Counting the bound states of a sech-type well in three-dimensional hyperbolic space

A particle in three-dimensional hyperbolic space of curvature −1 has H = −∇² + V with V = −4 sech²r − 4 sech⁴r (ħ²/2m = 1), where r is the distance from a fixed point. How many levels E₀ < E₁ < … lie below the continuum among radial states? Also enclose the highest of them.

Bounds are rounded outwards (lower ones down, upper ones up). Gaps and percentages come from the rounded numbers as printed.

All levels below are those among radial states. Here ∇²ψ = ψ″ + 2ψ′ coth r, with weight sinh²r. Put y = sech²r ∈ (0, 1], so that y′ = −2y tanh r, tanh²r = 1 − y and V = −4y − 4y². The continuum starts at 1, which is also the min–max value of any level that doesn't exist.

The Pöschl–Teller potential V₀ = −12y has levels eₙ = 1 − (2 − 2n)² for n < 1, and a continuum from 1. Since
  V − V₀ = 8y − 4y² = y(8 − 4y) ≥ 0
min–max gives E₁ ≥ 1. So there is at most one level among radial states.

The state ψ = (sech r)^a has ⟨yⁿ⁺¹⟩/⟨yⁿ⟩ = 2(a + n − 1)/(2a + 2n + 1), and kinetic energy 3a²/(2a + 1). So ⟨H⟩ = 3a²/(2a + 1) − 8(a − 1)/(2a + 1) − 16a(a − 1)/((2a + 1)(2a + 3)), which has a minimum near a = 2.26, and a = 7/3 gives E₀ ≤ 49/17 − 32/17 − 448/391 = −57/391 < −0.145. That is below 1, so the count among radial states is exactly one.

For real W(r), integrating ‖ψ′ + Wψ‖² by parts gives H = A†A + U, with A = d/dr + W and U = V + div W − W², where div W = W′ + 2W coth r. As A†A ≥ 0, E₀ ≥ inf U, and a number lies under U if the difference can be written with no negative term. With W = a tanh r, U = 2a − a² + (a² + a − 4)y − 4y², and inf U is largest near a = 2.37. For W = (7/3) tanh r,
  div W = 14/3 + 7y/3 and W² = 49/9 − 49y/9
  U = −7/9 + 34y/9 − 4y²
  U + 1 = 2/9 + 34y/9 − 4y² = (1 − y)(2/9 + 4y) ≥ 0
so E₀ ≥ −1.

So −1.000 ≤ E₀ ≤ −0.145, a gap of 74% of its binding energy (1.16). Numerically (uncertified) E₀ ≈ −0.1554. On the same scale the lower bound misses it by 73%, and the upper by 0.90%.